Bottom of the lowest band, from local energies, in a one-dimensional lattice with a centre of inversion

A particle in the infinite continuum has H = −∇² + V, where

V = 4 C₁ + 1.5 C₂
C₁ = cos 2x
C₂ = cos 5x

Here x is the position times the lattice's wave number b, and energies are in units of ħ²b²/2m. Bound the least energy E₀, which is measured from V's mean.

Bounds are rounded outwards (lower ones down, upper ones up). Percentages come from the printed numbers.

Term by term V ≥ −(4×1 + 1.5×1) = −5.5, and subdividing the cell proves V ≥ v = −4.96. To improve on E₀ ≥ −4.96, write H = (∇ + ∇S)†·(∇ + ∇S) + ε, with S real and periodic. Here ε = V + ∇²S − |∇S|² is the local energy of exp(−S). The first term is nonnegative and annihilates exp(−S), so min ε ≤ E₀ ≤ max ε (Barta).

Build S from C₁ and C₂. Each symmetrized wave C below has −∇²C = tC, so its coefficient in ∇Cᵢ·∇Cⱼ is that in CᵢCⱼ times (tᵢ + tⱼ − t)/2.

wave | t | size at most
C₁ | 4 | 1
C₂ | 25 | 1
C₃ = cos 3x | 9 | 1
C₄ = cos 4x | 16 | 1
C₅ = cos 7x | 49 | 1
C₆ = cos 10x | 100 | 1

C₁² = 1/2 + (1/2) C₄, so |∇C₁|² = 2 − 2 C₄
C₁C₂ = (1/2) C₃ + (1/2) C₅, so ∇C₁·∇C₂ = 5 C₃ − 5 C₅
C₂² = 1/2 + (1/2) C₆, so |∇C₂|² = 25/2 − (25/2) C₆

For S = s₁C₁ + s₂C₂, ε has mean −2 s₁² − 12.5 s₂², and its terms include C₁ times 4 − 4 s₁ and C₂ times 1.5 − 25 s₂.

The coefficients 1 and 0.06 would make ∇²S cancel V. Tuned for a term-by-term estimate, S = 0.35 C₁ + 0.06 C₂ gives
ε = −0.29 + 2.6 C₁ − 0.21 C₃ + 0.245 C₄ + 0.21 C₅ + 0.045 C₆.
The waves add up to at most 3.310 in size, so E₀ ≥ −3.60.

Tuned for the true minimum, S = 0.47 C₁ + 0.057 C₂ gives
ε = −0.4824125 + 2.12 C₁ + 0.075 C₂ − 0.2679 C₃ + 0.4418 C₄ + 0.2679 C₅ + 0.0406125 C₆.
At x = π/2, ε ≈ −2.20, and subdivision proves −2.24 ≤ ε ≤ 2.2 everywhere.

Since min ε is concave in S, it can be maximized numerically, and then proved by subdivision. The listed waves join S in order of their terms' sizes in the last ε above. The shortfall is measured from the upper end of −1.57125 ≤ E₀ ≤ −1.57124, which Ritz's method and a Schur complement give in 55 fully symmetric functions (the ground state is positive, so it has that symmetry).

waves in S | rounded coefficients of C₁, C₂ | E₀ ≥ | relative shortfall | time
C₁ and C₂ | 0.48, 0.058 | −2.232 | 42% | 14 ms
+ C₃, C₄ | 0.71, 0.035 | −1.754 | 12% | 17 ms
+ C₅, C₆ | 0.72, 0.040 | −1.691 | 7.6% | 10 ms
+ 6 more from the previous row's ε | 0.85, 0.047 | −1.5761 | 0.31% | 52 ms

Add one wave to C₁ and C₂ and optimize again. C₃ with a rounded coefficient of −0.070 gives E₀ ≥ −1.878 (removing 54% of the shortfall), C₄ with 0.056 gives −1.956 (42%), C₅ with 0.011 gives −1.975 (39%) and C₆ with 0.0012 gives −2.201 (4.7%).

Second-order perturbation theory gives −4²×(1/2)/4 − 1.5²×(1/2)/25 ≈ −2.045, which is provably too low, by about 30% of |E₀|.